Weighted clusters for the spin-1/2 J–Q model on the triangle-decorated kagome lattice, J = (1, 1), Q = 2

Spins 1/2 sit on the infinite kagome lattice with an extra site joined to both ends of every bond. Its 2D cell has nine sites (A1 to A3, B1 to B6), and A2(0,1) is A2 shifted by (0,1) cells. Each cell's 18 bonds form two symmetry classes:
class 1, J₁ = 1: A1–A2, A1–A2(0,1), A1–A3, A1–A3(−1,1), A2–A3, A2–A3(−1,0) (original bonds, making a connected net)
class 2, J₂ = 1: A1–B1, A1–B3, A1–B4(−1,1), A1–B5, A2–B1(0,−1), A2–B2, A2–B3, A2–B6(−1,0), A3–B2, A3–B4, A3–B5, A3–B6 (making a connected net)
H = Σ J Sᵢ·Sⱼ − Q Σ R counts each bond once, with Q = 2 and ħ = 1. Each cell has a term R on the rings A1–A2–A3–B5, A1–A2–B2–A3, A1–A2(0,1)–A3(−1,1)–B4(−1,1), A1–A2(0,1)–B6(−1,1)–A3(−1,1), A1–A3(−1,1)–A2(0,1)–B1 and A1–A3–A2–B3. On a ring 1–2–3–4, R = Π₁₂Π₃₄ + Π₁₄Π₂₃, with the singlet projector Πᵢⱼ = 1/4 − Sᵢ·Sⱼ. Bound the ground-state energy per site, e.

Bounds are rounded outwards (lower ones down, upper ones up), and a tiny safety margin can shift even round values. Unless stated otherwise, gaps and percentages come from the printed numbers.

Let c₁, c₂ be the means of ⟨S·S⟩ over each class and r that of ⟨R⟩ over the rings. Then e = (2/3)c₁ + (4/3)c₂ − (4/3)r. One bond has S·S = −3/4, 1/4 at total spin 0, 1, with levels −0.75, 0.25. R lies between 0 and 3/2. Term by term, e ≥ −2 × 0.75 − (2/3) × 3 = −3.5000.

Any state bounds e from above. These repeat a unit along the given cell vectors, perhaps with commuting or disjoint gates on top, so that interval arithmetic can evaluate them on the infinite lattice.
optimized unit | repeated by | e ≤
nine unentangled spins | (1,0) (0,1) | −0.625 + 10⁻⁶
one 16-site and one 11-site cluster | (1,1) (1,−2) | −0.9075
one 16-site and two 1-site clusters joined by two 4-site gates | (1,0) (1,−2) | −0.9329

For Anderson's cluster bound, spread one cell's total couplings, 6 for c₁, 12 for c₂ and −12 for r, over the matching terms in a cluster, to make an operator W. Averaged over its symmetry copies, ⟨W⟩ = 9e in the ground state, so e ≥ λ/9 for its lowest eigenvalue λ. The weights can be tuned, and other terms added with weights that cancel over equivalent places, since neither changes that average. These are six of 47 clusters tried with tuned weights, each the best trade-off of bound and simplicity in its size range, except II, picked as a weaker contrast:
I, A1 with five of its eight neighbours: A1, B1, A2(0,1), A3(−1,1), B4(−1,1), B3
II, a class-1 triangle with three of its 15 neighbours: A1, A2, A3, B2, B3, B5
III, A1 with seven of its eight neighbours: A1, B1, A2(0,1), A3(−1,1), B4(−1,1), B3, A2, A3
IV, A1 with its eight neighbours and two further sites: A1, A2, A3, A2(0,1), A3(−1,1), B2, B6(−1,1), B1, B3, B5, B4(−1,1)
V, a class-2 bond with its seven neighbours and four further sites: A1, B1, A2(0,1), A3(−1,1), B4(−1,1), B5, A3, A2, B3, B6(−1,1), B2, B3(0,1), A1(0,1)
VI, a class-2 bond with its seven neighbours and five further sites: A1, B1, A2(0,1), A3(−1,1), B4(−1,1), B5, A3, A2, B3, B6(−1,1), B2, B3(0,1), A1(0,1), A3(0,1)

The table has certified lower bounds on e, with the number of free weights in brackets. The gap is from a row's best bound to the best trial state's energy, relative to 0.7662, that state's depth below the infinite-temperature energy −1/6.
cluster | sites | bonds by class | equal weights | tuned weights | added pair terms | added four-site terms | gap | seconds
I | 6 | 3+5 | −1.8223 | −1.4654 (7) | −1.4654 (8) | −1.4465 (15) | 67% | 0.1
II | 6 | 3+6 | −1.5001 | none free | none free | none free | 74% | <0.1
III | 8 | 6+6 | −1.7779 | −1.2330 (12) | −1.2280 (20) | −1.1815 (126) | 32% | 0.9
IV | 11 | 6+12 | −1.2351 | −1.1299 (4) | −1.1259 (6) | −1.0668 (21) | 17% | 1
V | 13 | 7+14 | −1.2438 | −1.1250 (24) | −1.1124 (61) | not run | 23% | 20
VI | 14 | 9+14 | −1.3671 | −1.1149 (27) | −1.1050 (72) | not run | 22% | 25
On IV, tuned weights close 35% of the gap from −1.2351, added pair terms 1.3% and added four-site terms 20%.

Number the sites of IV from 1 to 11. Each row's terms share its weight evenly.
for | terms | equal weight | mean in a ground state of that W | tuned weight
c₁ | 1–2, 1–3, 1–4, 1–5 | 4 | −0.219 | 8.5
c₁ | 2–3, 4–5 | 2 | −0.134 | −2.5
c₂ | 1–8, 1–9, 1–10, 1–11 | 4 | −0.040 | 12.2
c₂ | 2–6, 3–6, 4–7, 5–7 | 4 | −0.272 | −3.7
c₂ | 2–9, 3–10, 4–8, 5–11 | 4 | −0.393 | 3.5
r | 1–2–6–3, 1–4–7–5 | −4 | 0.641 | −5
r | 1–2–3–10, 1–3–2–9, 1–4–5–11, 1–5–4–8 | −8 | 0.574 | −7
Equal weights let c₂ be −0.393 on 2–9 but −0.040 on the equivalent 1–8. Tuning gives these two terms the weights 0.88 and 3.1, and both means become −0.202 in a mixture of the tuned W's lowest states. For total Sᶻ = 1/2, 3/2, 5/2, 7/2, 9/2, W's lowest levels are −10.1728, −10.1695, −10.1695, −8.7528, −7.1804, and no other sector goes below the least of them. With these rounded weights, interval Cholesky factorization proves W ≥ −10.1728, so e ≥ −1.1304. The table's −1.1299 comes from a separate certificate, with the weights tuned to seven decimals.

That optimum still tells apart operators that the lattice makes equivalent. Added terms equalize the sets (a) and (b) in turn.
set | added terms | mean just before its turn | weight
(a) | S·S on 1–6, 1–7 | 0.091 | −1.63
(a) | S·S on 2–10, 3–9, 4–11, 5–8 | 0.155 | 1.63
(b) | S·S on 6–9, 6–10, 7–8, 7–11 | −0.069 | −0.48
(b) | S·S on 8–11, 9–10 | −0.038 | 0.48
The seven earlier weights are now 7.32, −1.32, 13.21, −4.79, 3.58, −5.89, −6.11. With this rounding, W ≥ −10.1325, so e ≥ −1.1259, a gain of 0.0045. With unrounded weights, the two steps bring 80% and 20% of the gain.

The best lower bound is the table's entry for IV with added four-site terms, whose certificate isn't printed. So −1.0668 ≤ e ≤ −0.9329, which is 0.3079 to 0.4418 below the unentangled state's −0.625.
uncertified mean | optimum of cluster IV | best trial state | difference × coefficient in e
c₁ | −0.1670 | −0.1414 | 0.0171
c₂ | −0.1925 | −0.1829 | 0.0128
r | 0.5241 | 0.4461 | 0.1040
The last column adds up to 0.1339, which is cluster IV's gap.

Retuning cluster V, without added terms, at other values of Q gives these bounds, beside its uncertified means:
Q | e ≥ | c₁ | c₂ | r
0.5 | −0.5779 | −0.17 | −0.22 | 0.53
1 | −0.7580 | −0.18 | −0.21 | 0.55
1.5 | −0.9410 | −0.18 | −0.20 | 0.55
2.5 | −1.3096 | −0.18 | −0.20 | 0.55
3 | −1.4946 | −0.18 | −0.20 | 0.56
4 | −1.8653 | −0.18 | −0.20 | 0.56
Used as a trial state at another Q, the original ground state has energy e + (−(2/3)r)(Q − 2), which can't be below that row's bound. Since e ≤ −0.9329, Q = 4 gives r ≤ (−1.8653 + 0.9329)/(−4/3) ≤ 0.700 and Q = 0.5 gives r ≥ (−0.5779 + 0.9329)/1 ≥ 0.355.